Ground-state conditions that use the Hamiltonian: 7 electrons in 7 orbitals of H₃C···CH₃···SiH₃ with C1 1.62 Å from C5 and 3.07 Å from Si

The reacting complex H₃C···CH₃···SiH₃, with C1 1.62 Å from C5 and 3.07 Å from Si, in a straight line. Bond lengths in Å: C5–H7, C5–H8 1.08. We keep 7 electrons in 7 localized ROHF/cc-pVDZ orbitals of the doublet, and freeze the other 28. Filled in the mean field: 1 = σ(C5–H7), 2 = σ(C5–H8), 3 = σ(C1–C5). Half filled: 4 = sp(Si). Empty: 5 = σ*(C1–C5), 6 = σ*(C5–H7), 7 = σ*(C5–H8).

H = Σ h_pq E_pq + ½ Σ (pq|rs)(E_pq E_rs − δ_qr E_ps), where E_pq = a_p†a_q + b_p†b_q, and a and b annihilate up and down electrons. Our bounds are for this finite model, defined by these rounded integrals, with h_pq = h_qp, (pq|rs) = (qp|rs) = (rs|pq) and all others zero. Repulsion integrals under 15 were replaced by their mean field. All energies are in millihartree.
h11 = −3032, h22 = −3033, h33 = −2980, h44 = −1168, h55 = −2226, h66 = −2189, h77 = −2189, h12 = −144, h13 = −138, h14 = −2, h15 = 57, h16 = −344, h17 = −58, h23 = −138, h24 = −2, h25 = 57, h26 = −58, h27 = −344, h34 = −137, h35 = 326, h36 = −20, h37 = −20, h45 = 178, h46 = −1, h47 = −1, h56 = −47, h57 = −47, h67 = 36
(11|11) = 695, (11|22) = 405, (11|33) = 391, (11|44) = 125, (11|55) = 398, (11|66) = 633, (11|77) = 418, (22|22) = 696, (22|33) = 391, (22|44) = 125, (22|55) = 398, (22|66) = 418, (22|77) = 633, (33|33) = 647, (33|44) = 173, (33|55) = 593, (33|66) = 401, (33|77) = 401, (44|44) = 416, (44|55) = 180, (44|66) = 125, (44|77) = 125, (55|55) = 595, (55|66) = 409, (55|77) = 409, (66|66) = 629, (66|77) = 431, (77|77) = 630
(12|12) = 16, (13|13) = 16, (15|15) = 19, (16|16) = 152, (17|17) = 20, (23|23) = 16, (25|25) = 19, (26|26) = 20, (27|27) = 152, (35|35) = 150, (36|36) = 17, (37|37) = 17, (56|56) = 21, (57|57) = 21, (67|67) = 22
(11|12) = 20, (11|13) = 20, (11|26) = 29, (11|27) = 94, (11|34) = 30, (11|35) = −96, (11|36) = 25, (11|37) = −15, (11|45) = −30, (11|57) = 24, (22|12) = 19, (22|16) = 94, (22|17) = 29, (22|23) = 20, (22|34) = 30, (22|35) = −96, (22|36) = −15, (22|37) = 25, (22|45) = −30, (22|56) = 24, (33|13) = 20, (33|15) = −29, (33|16) = 86, (33|23) = 20, (33|25) = −29, (33|27) = 86, (33|34) = 42, (33|45) = −30, (33|67) = −24, (44|34) = −23, (44|35) = 26, (44|45) = 22, (55|15) = −22, (55|16) = 93, (55|25) = −22, (55|27) = 93, (55|34) = 36, (55|45) = −28, (55|67) = −19, (66|26) = 20, (66|27) = 101, (66|34) = 31, (66|35) = −103, (66|36) = 17, (66|45) = −31, (66|57) = 18, (77|16) = 101, (77|17) = 20, (77|34) = 31, (77|35) = −103, (77|37) = 17, (77|45) = −31, (77|56) = 18
(12|17) = 16, (12|26) = 16, (13|15) = −15, (15|56) = 16, (16|27) = 40, (16|35) = −40, (17|67) = 18, (23|25) = −15, (25|57) = 16, (26|67) = 18, (27|35) = −40, (35|45) = 15, (36|56) = −17, (37|57) = −17

We want to raise a lower bound on the energy E of the lowest doublet by using that it is an eigenstate, and not just any state. The variational 2-RDM (two-electron reduced density matrix) lower bound, or bootstrap, is a semidefinite program. Its unknowns are the one- and two-body moments (expectation values), and it minimizes ⟨H⟩ under conditions that the true state meets. The moments that it finds, the minimizer, need not be those of any state. They can be taken real, and averaged over spin rotations. For an open shell, averaging over rotations makes the program smaller but the bound weaker. They obey the sum rules ⟨N⟩ = 7, ⟨E_pq N⟩ = 7⟨E_pq⟩ and ⟨S²⟩ = ¾. The usual conditions are ⟨O†O⟩ ≥ 0 for every O that removes two electrons (the P condition), adds two (Q) or moves one (G), and each splits into a singlet and a triplet block by the spin of O. We first tried the removal and attachment conditions below on top of P, Q and G, with thresholds just under the exact ones, but together they closed under 1% of the gap. So, to give them more to do, we start with P alone. At each step we try further conditions, going on to larger ones, up to a limit, if none gains much. We shortlist them by their results, and from that list keep the cheapest that gains at least half as much as the best.

For orbital 1, say, n1 = E11, m1 = 2 − n1, q1 = n1 − 1, S1 is its spin, and z1, s1 and d1 project on zero, single and double occupation. A configuration lists the number of electrons in each orbital. The upper bound comes from a trial state, here the lowest doublet eigenvector, at −11771.826. Its main configurations, with their weights rounded down, are 2221000 97.1%, 2201200 0.91%, 0221020 0.73%, 2021002 0.73%, 2111101 0.10%, 1211110 0.10%. Numbers are computed in floating point unless they are called proved. Proved bounds are rounded outwards. Unproved energies and gains can be off by 1 in their last digit, as we round them so that they add up. Working uses the printed numbers, an expectation value given without working uses the unrounded moments, and a 0 may be a small number rounded.

If O takes the state into sectors whose energies are all at least E + Δ, then ⟨O†[H, O]⟩ ≥ Δ⟨O†O⟩. With O a combination of single annihilators (removal) or creators (attachment), this is a matrix condition on the two-body moments, as in the extended Koopmans theorem.

We need proved thresholds Δ. The trial state proves E ≤ −11771.826, and P, Q and G prove these bounds on the neighbouring sectors, all rounded outwards.
Removing an electron gives a singlet, at least −11458.978, or a triplet, at least −11287.759. So removal energies are at least −11458.978 − (−11771.826) ≥ 312.
Adding an electron gives a singlet, at least −11682.862, or a triplet, at least −11441.010. So attachment energies are at least −11682.862 − (−11771.826) ≥ 88.

Step 1. P alone gives −13961.290, which leaves a gap of 2189.464. We show a few of the moments, rounded, in units of 10⁻³. We mostly pick ones that differ a lot from the trial state's, or that a test below depends on.
moment | meaning | trial state | minimizer
m3 | holes in σ(C1–C5) | 22 | −927
q4 | excess electrons in sp(Si) | 0 | −865
s4 | sp(Si) singly occupied | 1000 | 134
z3 | σ(C1–C5) empty | 9 | −1927
S1·S2 | spin correlation of σ(C5–H7) and σ(C5–H8) | 0 | −1230
E21 | an electron from σ(C5–H7) to σ(C5–H8) | 2 | 1542
E53 | an electron from σ(C1–C5) to σ*(C1–C5) | 4 | 455
Against the trial state, the minimizer changes the terms of H that move no electrons by −969.43. Among the others, it saves most on moving an electron from σ(C5–H7) to σ(C5–H8) (−442.63), then an electron from σ(C1–C5) to σ*(C1–C5) (−229.66).

The largest Δ at which each condition holds in the trial state is 321 for removal and 94 for attachment, and in the minimizer 545 and −61. That leaves out the eigenvectors of the right-hand side's matrix with eigenvalues under 0.0001.

At each step we search separately for broken removal and attachment inequalities, and reserve up to two numbered tests for them in this step, and up to one in each later step, even if other kinds of test promise more. To find the other numbered tests, we scan thousands of simple inequalities at the minimizer, and pick a few that it breaks, favouring short ones with a large estimated gain.

(1) This tests the energy of adding an electron to sp(Si), with O = a4†. We write out the commutator's largest terms, with the moments as plain numbers, and add the others last.
⟨O†[H, O]⟩ = ⟨−161 + 161 q4 + 86.5 m3q4 − 86.5 m3 + 208 s4 − 35.5 E43 + 62.5 m1q4 + …⟩ = −161 + 161(−0.8648) + 86.5(1.1298) − 86.5(−0.9273) + 208(0.1342) − 35.5(−0.5553) + 62.5(−0.2357) + 29.46 ≈ −59.94
⟨O†O⟩ = ⟨½ − ½ q4⟩ = 0.9324
With Δ = 88, ⟨O†[H, O]⟩ − Δ⟨O†O⟩ = −59.94 − 88(0.9324) ≈ −141.99, which is impossible. The trial state gives 3.38.

(2) X = n6 − m3, the electrons in σ(C1–C5) and σ*(C5–H7) less 2, takes integer values, so X² ≥ X.
⟨X⟩ = ⟨n6 − m3⟩ = 51 − (−927) = 978
⟨X²⟩ = ⟨m3 + n6 + 2 z3 + 2 d6 − 2 m3n6⟩ = −927 + 51 + 2(−1927) + 2(0) − 2(78) = −4886
⟨½X(X − 1)⟩ = ½(−4886) − ½(978) = −2932, which is impossible. The trial state gives 37.

Erdahl's T2 condition is ⟨O†O + OO†⟩ ≥ 0 for any sum O of products of a creator followed by two annihilators. The three-body terms cancel. T2′ extends T2 by letting each of its two squares add its own single annihilators, on any of the same orbitals, to O. Braces limit O to some orbitals.
A condition's cost is its number of Lagrange multipliers: one for an equation or inequality, and r(r + 1)/2 for each spin block with r rows, which makes 3724 for P, Q and G. Its least eigenvalue is that of its matrix at the current minimizer, in the moments' units, with a row for each distinct product of operators. Its gain is the rise in the bound when we add it and solve again.
To search for good orbitals for a type of condition, we estimate the gains of many choices, solve with up to three of the most promising, and list the best. Other candidates may just take the orbitals of a numbered test. In all we solve with 11 conditions, and list 9.
condition | cost | least eigenvalue | gain
(1) alone | 1 | – | 26.062
(2) for every choice of orbitals | 21 | – | 698.293
attachment energies ≥ 88 | 28 | – | 113.921
removal energies ≥ 312 | 28 | – | 0.000
T2′ on {3,4} | 81 | −1324 | 204.346
triplet Q | 231 | −1073 | 1007.145
singlet Q | 406 | −2259 | 1653.748
triplet G | 1225 | −4253 | 1766.590
singlet G | 1225 | −7609 | 2157.969
We keep singlet Q, and the gap falls to 535.716.

Step 2.
moment | meaning | trial state | minimizer
m3q4 | holes in σ(C1–C5) times excess electrons in sp(Si) | 0 | 1316
q4n5 | excess electrons in sp(Si) times electrons in σ*(C1–C5) | 0 | 2
S3·S4 | spin correlation of σ(C1–C5) and sp(Si) | 0 | −419
E72 | an electron from σ(C5–H8) to σ*(C5–H8) | 1 | 57
E43² | a pair from σ(C1–C5) to sp(Si) | 0 | −1

(3) An odd number of electrons in σ(C1–C5) and σ*(C1–C5) leaves a net spin. With Y = m3 − 2 q4 + n5 − 1 and T = S3 + S5, Y + 2Tz is odd, so its square is at least 1, and averaging over rotations gives 3Y² + 4T² ≥ 3.
⟨Y²⟩ = ⟨5 − m3 + 4 q4 − n5 + 2 z3 − 4 s4 + 2 d5 − 4 m3q4 + 2 m3n5 − 4 q4n5⟩ = 5000 − 115 + 4(0) − 122 + 2(47) − 4(992) + 2(49) − 4(1316) + 2(152) − 4(2) = −3981
⟨T²⟩ = ⟨¾ s3 + ¾ s5 + 2 S3·S5⟩ = ¾(21) + ¾(24) + 2(7) ≈ 48
⟨3Y² + 4T² − 3⟩ = 3(−3981) + 4(48) − 3000 = −14751, which is impossible. The trial state gives 235.

(4) An orbital that is empty or doubly occupied acts as a spin ½ (Anderson's pseudospin), which adding a pair flips. W = ¼[(n3 − 1)(n4 − 1) + (E34² + E43²)] is a product of the pseudospins of σ(C1–C5) and sp(Si). It is ¼ or −¾ if neither is singly occupied, and otherwise 0. So W ≥ −¾(1 − s4).
⟨¾(1 − s4) + W⟩ = ⟨¾ + ¼ q4 − ¾ s4 − ¼ m3q4 + ½ E43²⟩ = 750 + ¼(0) − ¾(992) − ¼(1316) + ½(−1) = −323.5, which is impossible. The trial state gives 0.2.

We can ask that a few orbitals have a positive reduced density matrix, with only the electron numbers and spins that the other orbitals can complete. Its higher moments are new unknowns, shared with any other condition on those orbitals. The stability condition is ⟨[O†, [H, O]]⟩ ≥ 0 for every combination O of the E_pq, which keeps N and S and so can't lower the energy. A density matrix has a row for each allowed state. Higher moments are chosen to make the least eigenvalue as large as possible, even where kept conditions share them.
We solve with 12 conditions, and list 10.
condition | cost | least eigenvalue | gain
(3) alone | 1 | – | 59.743
density matrix of {3,4} | 15 | −164 | 64.074
attachment energies ≥ 88 | 28 | – | 0.000
removal energies ≥ 312 | 28 | – | 0.000
T2′ on {3,4} | 81 | −379 | 63.006
density matrix of {3,4,5} | 105 | −43 | 159.551
triplet Q | 231 | −457 | 339.132
triplet G | 1225 | −415 | 288.907
stability condition | 1225 | – | 0.000
singlet G | 1225 | −1361 | 521.117
The last addition has cut the gain of attachment energies ≥ 88 from 113.921 to 0.000. We keep triplet Q, and the gap falls to 196.584.

Step 3.
moment | meaning | trial state | minimizer
m3 | holes in σ(C1–C5) | 22 | 261
n5 | electrons in σ*(C1–C5) | 22 | 265
z3 | σ(C1–C5) empty | 9 | 44
m3n5 | holes in σ(C1–C5) times electrons in σ*(C1–C5) | 40 | 518
E72 | an electron from σ(C5–H8) to σ*(C5–H8) | 1 | 10

(5) X = n5 − m3, the electrons in σ(C1–C5) and σ*(C1–C5) less 2, takes integer values, so X² ≥ X.
⟨X⟩ = ⟨n5 − m3⟩ = 265 − 261 = 4
⟨X²⟩ = ⟨m3 + n5 + 2 z3 + 2 d5 − 2 m3n5⟩ = 261 + 265 + 2(44) + 2(45) − 2(518) = −332
⟨½X(X − 1)⟩ = ½(−332) − ½(4) = −168, which is impossible. The trial state gives 0.5.

We solve with 8 conditions, and list 6.
condition | cost | least eigenvalue | gain
(5) for every choice of orbitals | 21 | – | 20.182
attachment energies ≥ 88 | 28 | – | 0.000
removal energies ≥ 312 | 28 | – | 0.000
T2′ on {3,5} | 81 | −57 | 7.589
triplet G | 1225 | −154 | 37.835
singlet G | 1225 | −874 | 188.065
We keep singlet G, and the gap falls to 8.519.

Step 4. The unit is now 10⁻⁴.
moment | meaning | trial state | minimizer
z1 | σ(C5–H7) empty | 77 | 122
S1·S6 | spin correlation of σ(C5–H7) and σ*(C5–H7) | −16 | −71
S2·S7 | spin correlation of σ(C5–H8) and σ*(C5–H8) | −16 | −71
E61² | a pair from σ(C5–H7) to σ*(C5–H7) | −1726 | −2077
E72² | a pair from σ(C5–H8) to σ*(C5–H8) | −1723 | −2074
Against the trial state, the minimizer changes the terms of H that move no electrons by +13.77. Among the others, it saves most on moving a pair from σ(C5–H7) to σ*(C5–H7) (−5.34), then a pair from σ(C5–H8) to σ*(C5–H8) (−5.34), then a pair from σ(C1–C5) to σ*(C1–C5) (−4.59).

(6) W = S1·S6 − S1·S4 vanishes unless σ(C5–H7) has an unpaired electron. If only orbital 6 has one too, W ≥ −¾, and if only 4 has, W ≥ −¼. If both have, W is 0 in the quartet and ±½√3 in the doublets. So, rounding down, W ≥ −⅞ s1.
⟨⅞ s1 + S1·S6 − S1·S4⟩ = ⅞(−66) + (−71) − 44 ≈ −173, which is impossible. The trial state gives 5.6.

We solve with 8 conditions, and list 6.
condition | cost | least eigenvalue | gain
(6) alone | 1 | – | 0.857
attachment energies ≥ 88 | 28 | – | 0.000
removal energies ≥ 312 | 28 | – | 0.000
T2′ on {1,6} | 81 | −134 | 1.442
density matrix of {1,4,6} | 105 | −10 | 1.841
triplet G | 1225 | −120 | 5.832
We keep triplet G, and the gap falls to 2.687.

Step 5.
moment | meaning | trial state | minimizer
d7 | σ*(C5–H8) doubly occupied | 78 | 87
S3·S4 | spin correlation of σ(C1–C5) and sp(Si) | 0 | −53
S4·S5 | spin correlation of sp(Si) and σ*(C1–C5) | 0 | −88
S4·S7 | spin correlation of sp(Si) and σ*(C5–H8) | 0 | 39
E72² | a pair from σ(C5–H8) to σ*(C5–H8) | −1723 | −1776

(7) An odd number of electrons in sp(Si) leaves a net spin. With Y = q4 and T = 2 S3 + S4 + 2 S5, Y + 2Tz is odd, so 3Y² + 4T² ≥ 3.
⟨Y²⟩ = ⟨1 − s4⟩ = 10000 − 9981 = 19
⟨T²⟩ = ⟨3 s3 + ¾ s4 + 3 s5 + 4 S3·S4 + 8 S3·S5 + 4 S4·S5⟩ = 3(25) + ¾(9981) + 3(18) + 4(−53) + 8(−13) + 4(−88) ≈ 6947
⟨3Y² + 4T² − 3⟩ = 3(19) + 4(6947) − 30000 = −2155, which is impossible. The trial state gives 69.

(8) The spin of sp(Si) can couple to σ*(C5–H8) only while that holds one electron, and S4·S7 is −¾ in a singlet and ¼ in a triplet. So S4·S7 ≤ ¼ s7.
⟨¼ s7 − S4·S7⟩ = ¼(16) − 39 = −35, which is impossible. The trial state gives 5.2.

T1 is like T2, but for products of three annihilators. Three sets in braces give the orbitals for each of O's three factors. Doublet or quartet limits O to that spin.
We solve with 26 conditions, and list 12. From a long list like this one we also drop some at random, but never the best of all.
condition | cost | least eigenvalue | gain
(7) alone | 1 | – | 0.144
(8) alone | 1 | – | 0.014
attachment energies ≥ 88 | 28 | – | 0.000
removal energies ≥ 312 | 28 | – | 0.000
(8) for every choice of orbitals | 42 | – | 0.124
(7) for every choice of orbitals | 105 | – | 0.144
density matrices of {1,6,7}, {2,6,7} and {3,4,5} | 315 | −3.3 | 0.653
quartet T2 on {1,3,4,5,6}†{3,5}{1,5,6} | 325 | −45 | 0.508
density matrices of {1,6,7}, {2,3,5}, {2,6,7} and {3,4,5} | 420 | −3.3 | 0.864
T2′ on {3,4,5} | 606 | −52 | 0.297
T2′ on {2,3,4,5}†{5}{2,3,7} | 673 | −44 | 0.333
T1 on {2,3,4,5,7} | 875 | −51 | 0.680
We keep the density matrices of {1,6,7}, {2,6,7} and {3,4,5}, and the gap falls to 2.034.

How much does the threshold matter? The least attachment energy, from the sectors' lowest eigenvalues, is 91.2. We impose the attachment condition with several thresholds, valid or not.
Δ | bound at the start | with our other additions
−112 | −13961.290 | −11773.860
88 | −13847.369 | −11773.860
98 | −13839.017 | −11772.174
113 | −13827.164 | −11721.316
193 | −13775.265 | over 100 above the trial state
From Δ = 113 on, a result lies above the trial state's −11771.826. So a threshold that is only guessed can give a false bound.

Our five additions cost 3402. Leaving out each addition in turn would lose 1.278, 0.010, 98.770, 1.527 and 0.653. For comparison, P, Q and G leave 2.687 alone, or 0.040 with all of T2′.

For the member of the multiplet with Sz = S, which S₊ annihilates, instead of the average over rotations, P, Q and G alone would cost 10675 and leave an energy gap of 2.248.

For the conditions that we kept, the Lagrange multipliers write H as a constant plus terms with nonnegative expectation values (a sum-of-squares certificate, too long to print). Rounding them and the trial state, checking in exact arithmetic and rounding the result outwards proves −11773.860 ≤ E ≤ −11771.826.
Evaluating the certificate in the trial state shows where the remaining gap is, rounded so as to add up: 0.334 in P, 0.230 in singlet Q, 0.028 in triplet Q, 0.891 in singlet G, 0.355 in triplet G and 0.196 in the density matrices of {1,6,7}, {2,6,7} and {3,4,5}.